A biaxial molecular magnet of spin 12 in a field along its medium axis: bounds from sums of squares

A giant spin has the anisotropy D S_z² + E′(S_x² − S_y²), with D = 1 and E′ = 0.2, so that y is its easy axis and z its hard one. The Zeeman field is (12, 0, 0). On the 25 states of S = 12, with [S_x, S_y] = iS_z,
H = 0.2 S_x² − 0.2 S_y² + S_z² − 12 S_x.
Bound the lowest eigenvalue E.

Bounds are rounded outwards (lower ones down, upper ones up). Gaps and percentages come from the printed numbers, unless stated otherwise.

A coherent state along the unit vector n has ⟨S_x²⟩ = 138 n_x² + 6, so ⟨H⟩ = 27.6 n_x² − 27.6 n_y² + 138 n_z² − 144 n_x + 6. At n = (1, 0, 0), E ≤ −110.40. At the unrounded minimum the curvatures of ⟨H⟩/S are 2.800 and 30.40, so harmonic fluctuations would lower its −110.400 by (√30.40 − √2.800)²/4, to −114.087 (uncertified). With m the projection on the unrounded best n, the states m = 11 and 10 lie 16.6 and 32.8 above m = 12, and |⟨12|H|10⟩| ≈ 9.97. Mixing m ≥ 10 gives E ≤ −113.191, m ≥ 8 gives E ≤ −113.844, m ≥ 4 gives E ≤ −114.021 and m ≥ −4 gives E ≤ −114.025.

Berezin–Lieb. H is an integral over coherent-state projectors, which resolve the identity, of a function found by S_x → 13 n_x and S_x² → 13·13.5 n_x² − 6.5. So E is at least that function's minimum on the sphere. The function is 35.1 n_x² − 35.1 n_y² + 175.5 n_z² − 156 n_x − 6.5. Adding 42.12 (n² − 1) and completing squares, E ≥ −6.5 − 42.12 − 78²/77.22 ≥ −127.41.

Real squares. Adding 0.28 times the Casimir S_x² + S_y² + S_z² = 156 gives H + 43.68 = 0.48 S_x² + 0.08 S_y² + 1.28 S_z² − 12 S_x. Completing each square, E ≥ −43.68 − 6²/0.48 ≥ −118.68. Equality would need the sharp values S_x = 12.5, S_y = 0 and S_z = 0, against ΔS_y ΔS_z ≥ |⟨S_x⟩|/2 = 6.25.

Complex squares are positive too, and bring in the commutators:
A = 0.5 S_x − 5.82, A†A = 0.25 S_x² − 5.82 S_x + 33.8724,
B = 1.3 S_z − 0.36 iS_y, B†B = 0.1296 S_y² + 1.69 S_z² − 0.468 S_x.
With 0.3 times the Casimir,
H + 46.8 = 0.5 S_x² + 0.1 S_y² + 1.3 S_z² − 12 S_x = A†A/0.5 + B†B/1.3 + r S_y² − 5.82²/0.5,
where r = 0.1 − 0.36²/1.3 ≈ 0.00031 > 0. So E ≥ −46.8 − 5.82²/0.5 ≥ −114.55.

Diagonalization gives E ≤ −114.02554, which is about 3.63 below the best coherent state's −110.400. Gaps are shares of that 3.63. The ground state's unrounded moments give ⟨A†A/0.5⟩ ≈ 0.39, ⟨B†B/1.3⟩ ≈ 0.13 and ⟨r S_y²⟩ ≈ 0.0052. The harmonic estimate is too low by 1.7%. The best sums of squares of polynomials of degree d in the spin give these bounds, beside the (uncertified) moments of their dual solutions. Each row has its own certificate, which isn't printed, so d = 1 can beat the rounded squares above.
d | operators | E ≥ | gap | ⟨S_x²⟩ | ⟨S_y²⟩ | ⟨S_z²⟩ | ⟨S_x⟩ | time
1 | 4 | −114.53536 | 14% | 133.79 | 20.58 | 1.63 | 11.57 | 10 ms
2 | 9 | −114.02577 | 0.0063% | 137.13 | 16.83 | 2.04 | 11.68 | 40 ms
exact | – | −114.02555 | – | 137.13 | 16.83 | 2.04 | 11.68 | –

For other spins, with the linear terms multiplied by S/12, the energy, that scale and each method's gap are below. The row S = 12 uses the figures above, and the others unrounded ones.
S | E ≤ | scale | Berezin–Lieb | real squares | d = 1 | d = 2
3 | −6.72 | 0.729 | 531% | 173% | 49% | 0.016%
6 | −28.06 | 1.67 | 416% | 145% | 26% | 0.010%
12 | −114.02 | 3.63 | 369% | 128% | 14% | 0.0063%
24 | −458.83 | 7.63 | 343% | 118% | 7.5% | ≤0.01%
48 | −1839.73 | 15.7 | 329% | 114% | 4.0% | ≤0.01%